Moment hierarchy for the spin-1 Heisenberg model on a six-coordinated trigonal net, J = (−1, 0.3)

Spins 1 sit on an infinite six-coordinated trigonal net. Its 3D cell has six sites (A1 to A6), and A2(0,−1,0) is A2 shifted by (0,−1,0) cells. Each cell's 18 bonds form two symmetry classes:
class 1, J₁ = −1: A1–A3, A1–A5, A2–A4, A2–A6, A3–A5, A4–A6 (making triangles)
class 2, J₂ = 0.3: A1–A2, A1–A2(0,−1,0), A1–A4(0,−1,1), A1–A4(−1,−1,1), A2–A3(1,0,0), A2–A3(1,0,−1), A3–A6(0,−1,1), A3–A6(−1,−1,1), A4–A5(1,0,0), A4–A5(1,0,−1), A5–A6, A5–A6(0,−1,0) (making a connected net)
H = Σ J Sᵢ·Sⱼ counts each bond once, with ħ = 1. Bound the ground-state energy per site, e.

Bounds and proved ranges are rounded outwards (lower ends down, upper ends up), and a tiny safety margin can shift even round values. Gaps and percentages come from the printed numbers.

Let c₁, c₂ be the means of ⟨S·S⟩ over each class. Then e = −c₁ + 0.6 c₂. Adding angular momenta shows −c₁ ≥ −1 on a bond and 4c₂ ≥ −5 on a four-arm star (A1, A2, A2(0,−1,0), A4(0,−1,1), A4(−1,−1,1)). Multiplying by 1 and 0.15 and summing gives e ≥ −1.7500.

Any state bounds e from above. These repeat a unit along the given cell vectors, perhaps with commuting or disjoint gates on top, so that interval arithmetic can evaluate them on the infinite lattice.
optimized unit | repeated by | e ≤
six unentangled spins | (1,0,0) (0,1,0) (0,0,1) | −1.6 + 10⁻⁶
six spins with 18 commuting gates exp(−iθSᶻSᶻ), one a bond, in local axes | (1,0,0) (0,1,0) (0,0,1) | −1.6292
two 9-site clusters | (1,0,0) (1,−1,−1) (0,1,−2) | −1.6085
two 9-site clusters joined by six 3-site gates | (1,0,0) (1,−1,−1) (0,1,−2) | −1.6188

The matrix ⟨P†Q⟩ over any list of operators is positive semidefinite in every state. A ground state averaged over symmetries keeps its energy, so entries can be equated under translations and 12 point operations, and many vanish or coincide by spin symmetries and time reversal. Optimizing over the remaining entries, or moments, is a semidefinite program, whose dual certificate is verified in interval arithmetic. The list is centred on A1, with 1 included, and reach is the sum of an operator's sites' distances from the centre, in bonds. For example, with A1, A3, A2 as sites 0 to 2, the matrix's real part, summed over components, includes
P \ Q | S₀ | S₁ | S₂ | iS₀×S₁ | iS₀×S₂
S₀ | 2 | c₁ | c₂ | −c₁ | −c₂
S₁ | c₁ | 2 | ⟨S₁·S₂⟩ | c₁ | 0
S₂ | c₂ | ⟨S₁·S₂⟩ | 2 | 0 | c₂
iS₀×S₁ | −c₁ | c₁ | 0 | 4 − c₁ − ⟨(S₀·S₁)²⟩ | 2⟨S₁·S₂⟩ − Re⟨(S₀·S₁)(S₀·S₂)⟩
iS₀×S₂ | −c₂ | 0 | c₂ | 2⟨S₁·S₂⟩ − Re⟨(S₀·S₁)(S₀·S₂)⟩ | 4 − c₂ − ⟨(S₀·S₂)²⟩

rung | operators added (how many) | moments | e ≥ | relative gap to −1.6292 | uncertified c₁, c₂ | seconds
1 | Sᵢ to reach 1 (7) | 10 | −3.2001 | 96% | 2.00, −2.00 | <0.1
2 | Sᵢ to reach 2 (31) | 59 | −3.2001 | 96% | 2.00, −2.00 | <0.1
3 | Sᵢ·Sⱼ on bonds to reach 3 (35) | 215 | −3.2001 | 96% | 2.00, −2.00 | <0.1
4 | Sᵢ×Sⱼ on bonds to reach 2 (7) | 219 | −1.7124 | 5.1% | 1.00, −1.19 | <0.1
5 | rank-2 SᵢSⱼ on bonds to reach 2 (7) | 219 | −1.7124 | 5.1% | 1.00, −1.19 | <0.1
6 | products of spins two steps apart to reach 2 (114) | 1185 | −1.6645 | 2.2% | 0.98, −1.13 | 1
7 | three-spin products to reach 2 (60) | 1332 | −1.6624 | 2.0% | 0.98, −1.13 | 1
8 | Sᵢ to reach 3 (87); Sᵢ·Sⱼ on bonds to reach 4 (52); Sᵢ×Sⱼ on bonds to reach 4 (52); rank-2 SᵢSⱼ on bonds to reach 4 (52) | 3578 | −1.6515 | 1.4% | 0.98, −1.11 | 17
Rank 2 is the symmetric traceless part of the tensor product, and pairs two steps apart get all three products. Three-spin products live on connected triples, as Sᵢ(Sⱼ·Sₖ) and Sᵢ·(Sⱼ×Sₖ). The levels of a bond require −c₁ ≥ −1, but rungs 1, 2 and 3 have −2.00, −2.00 and −2.00. Rung 4 has −1.00.

Starting from rung 7's −1.6624, each group of operators is either dropped or extended by one shell, and the extensions' gains were used to choose rung 8:
operators | e ≥ if dropped | next reach (how many) | moments | e ≥ if extended
Sᵢ | −1.6753 | 3 (87) | 2470 | −1.6534
Sᵢ·Sⱼ on bonds | −1.6641 | 4 (52) | 1562 | −1.6624
Sᵢ×Sⱼ on bonds | −1.6685 | 3 (35) | 2104 | −1.6593
rank-2 SᵢSⱼ on bonds | −1.6624 | 3 (35) | 2104 | −1.6624
products of spins two steps apart | −1.6820 | 3 (216) | 2681 | −1.6605
three-spin products | −1.6645 | not run | – | –
Dropping products of spins two steps apart costs most, 0.0196 or 59% of that rung's gap. Of the extensions that were run, that of Sᵢ gains most, 0.009 or 27% of that rung's gap. Adding Sᵢ×Sⱼ on bonds gained 1.4877 at first, but only 0.0061 of that is lost by dropping them now.

Rung 8 raises the −1.7500 worked out above to −1.6515, with a separate certificate that isn't printed. So −1.6515 ≤ e ≤ −1.6292, which is 0.0292 to 0.0515 below the unentangled state's −1.6. Quantum Monte Carlo on 1296 sites at temperature 1/20 gives an uncertified −1.6409 ± 0.0004, 48% of the way from the lower bound to the upper. Minimizing and maximizing a mean under rung 7 and e ≤ −1.6292 bounds it too.
symmetry-averaged mean | rung 8, uncertified | best trial state | proved range
c₁ | 0.985 | 0.981 | ≥ 0.924
c₂ | −1.111 | −1.080 | −1.176 to −1.048
S·S on A1–A6(0,−1,0) (2 steps) | −1.028 | not run | −1.176 to −0.860
S·S on A1–A2(−1,0,0) (2 steps) | −1.009 | not run | −1.122 to −0.878
S·S on A1–A3(0,−1,0) (3 steps) | 0.978 | not run | ≥ 0.698
S·S on A1–A1(0,0,1) (3 steps) | 0.974 | not run | ≥ 0.598
S·S on A1–A6(0,0,1) (4 steps) | −0.981 | not run | not run

At other values of J₂, rung 7 and a state with commuting gates, its repeating unit and angles chosen afresh for each row, give these bounds, beside the rung's uncertified means:
J₂ | e ≥ | e ≤ | relative gap | c₁ | c₂ | S·S on A1–A6(0,−1,0)
−0.3 | −1.6001 | −1.5999 | 0.013% | 1.00 | 1.00 | 1.00
−0.1 | −1.2001 | −1.1999 | 0.017% | 1.00 | 1.00 | 1.00
0.1 | −1.2166 | −1.2042 | 1.0% | 1.00 | −1.10 | −1.06
0.5 | −2.1181 | −2.0655 | 2.5% | 0.97 | −1.15 | −1.02
0.7 | −2.5793 | −2.5076 | 2.9% | 0.96 | −1.16 | −1.00
1.1 | −3.5111 | −3.4001 | 3.3% | 0.94 | −1.17 | −0.98